Six s and d bosons between the U(5) and SU(3) limits: the lowest L = 0 level

In the interacting boson model of a nucleus, six bosons occupy one s and five d states. With n_d the number of d bosons, d̃_m = (−1)^m d_(−m) and T_k = [d† × d̃] coupled to rank k,
H = 50 n_d − Q·Q + 5 T₄·T₄, Q = d†s + s†d̃ − (√7/2) T₂,
in units of the quadrupole strength. Bound E, the lowest energy with angular momentum L = 0.

After allowing for any numerical error, bounds are rounded outwards (lower ones down, upper ones up), and gaps come from the printed numbers. In the pair matrices, diagonal elements are rounded down, and the others away from zero.

Q is a generator of SU(3), and Q·Q = C/2 − 3L(L + 1)/8, with the Casimir C = λ² + μ² + λμ + 3λ + 3μ. Also T₄·T₄ = 18n_d(n_d + 5)/35 − [3τ(τ + 3) + L(L + 1)]/14, with τ the d bosons' seniority. So at L = 0, H = f − 0.5 C, with f = (440/7) n_d + (18/7) n_d² − (15/14) τ(τ + 3), and E is at least the sum of the parts' minima. This L allows τ = 0, 3, 6 with n_d = τ, τ + 2, …, and f is least at n_d = 0, τ = 0. With C ≤ 12·15 (at λ = 12, μ = 0), E ≥ 0 − 90 ≥ −90.00.

H is also a sum over 15 pairs, once one-body terms are shared among 5 partners. On the pair states (s², d²) of spin 0, (sd, d²) of spin 2 and d² of spin 4, the pair Hamiltonian, rounded so that its lowest eigenvalues can only fall, is [−2, −4.4722; −4.4722, 37], [8.25, 3.7417; 3.7417, 28.3928] and 21.6428, with lowest eigenvalues ≥ −2.5063, 7.5774 and 21.6428. So E ≥ 15·(−2.5063) ≥ −37.60. Fixing ⟨L·L⟩ = 0 gives −34.89. That optimum is no state, since its unrounded moments give ⟨T₃·T₃⟩ ≈ −0.12.

Squares of one-body operators can't be negative, so they can be subtracted from H first, as can any multiple of L·L, which vanishes in this sector. The best choice, rounded, is O₁†·O₁ + 2.025 L·L, with O₁ = −0.21 d†s + 2.53 s†d̃ + 0.33 (√7/2) T₂. The pair matrices become [−2.0882, −2.0961; −2.0961, 53.4222], [−1.9874, 2.3094; 2.3094, 33.1279] and −2.1627, with lowest eigenvalues ≥ −2.1673, −2.1387 and −2.1627. So E ≥ 15·(−2.1673) ≥ −32.51. Unrounded, the bound is −32.51. Reoptimized, it falls to −33.57 without the squares of rank 2, while any other one kind can be left out to these digits.

The lowest L = 0 states of the three symmetry limits, and diagonalization (48 states), give upper bounds. The relaxations' moments are uncertified.
source | bound on E | ⟨n_d⟩ | ⟨n_d²⟩ | ⟨Q·Q⟩ | ⟨T₄·T₄⟩
U(5) vibrator | ≤ −29.99 | 0 | 0 | 30.00 | 0
O(6) γ-soft rotor | ≤ 82.66 | 2.14 | 6.43 | 68.57 | 8.82
SU(3) rotor | ≤ 169.75 | 3.64 | 14.81 | 90.00 | 15.58
diagonalization | ≤ −32.49 | 0.04 | 0.08 | 35.33 | 0.15
with squares (30 ms) | ≥ −32.51 | 0.04 | 0.09 | 35.37 | 0.15
pairs and L·L (30 ms) | ≥ −34.89 | 0.06 | 0.36 | 39.88 | 0.39
So −32.51 ≤ E ≤ −32.49. Relative to the quadrupole energy 35.33, the gaps are 163% for the separate Casimirs, 6.8% for pairs with ⟨L·L⟩ fixed and 0.057% with squares.

Two lower bounds and the upper bound, for even L up to 8:
L | Casimirs | with squares | E ≤
0 | −90.00 | −32.51 | −32.49
2 | −28.75 | −20.21 | 17.81
4 | 35.64 | 11.21 | 71.33
6 | 103.17 | 61.91 | 128.60
8 | 173.85 | 131.05 | 189.85
E(2) − E(0) lies between 12.28 and 50.32, and the ratio [E(4) − E(0)]/[E(2) − E(0)] between 1.35 and 8.46.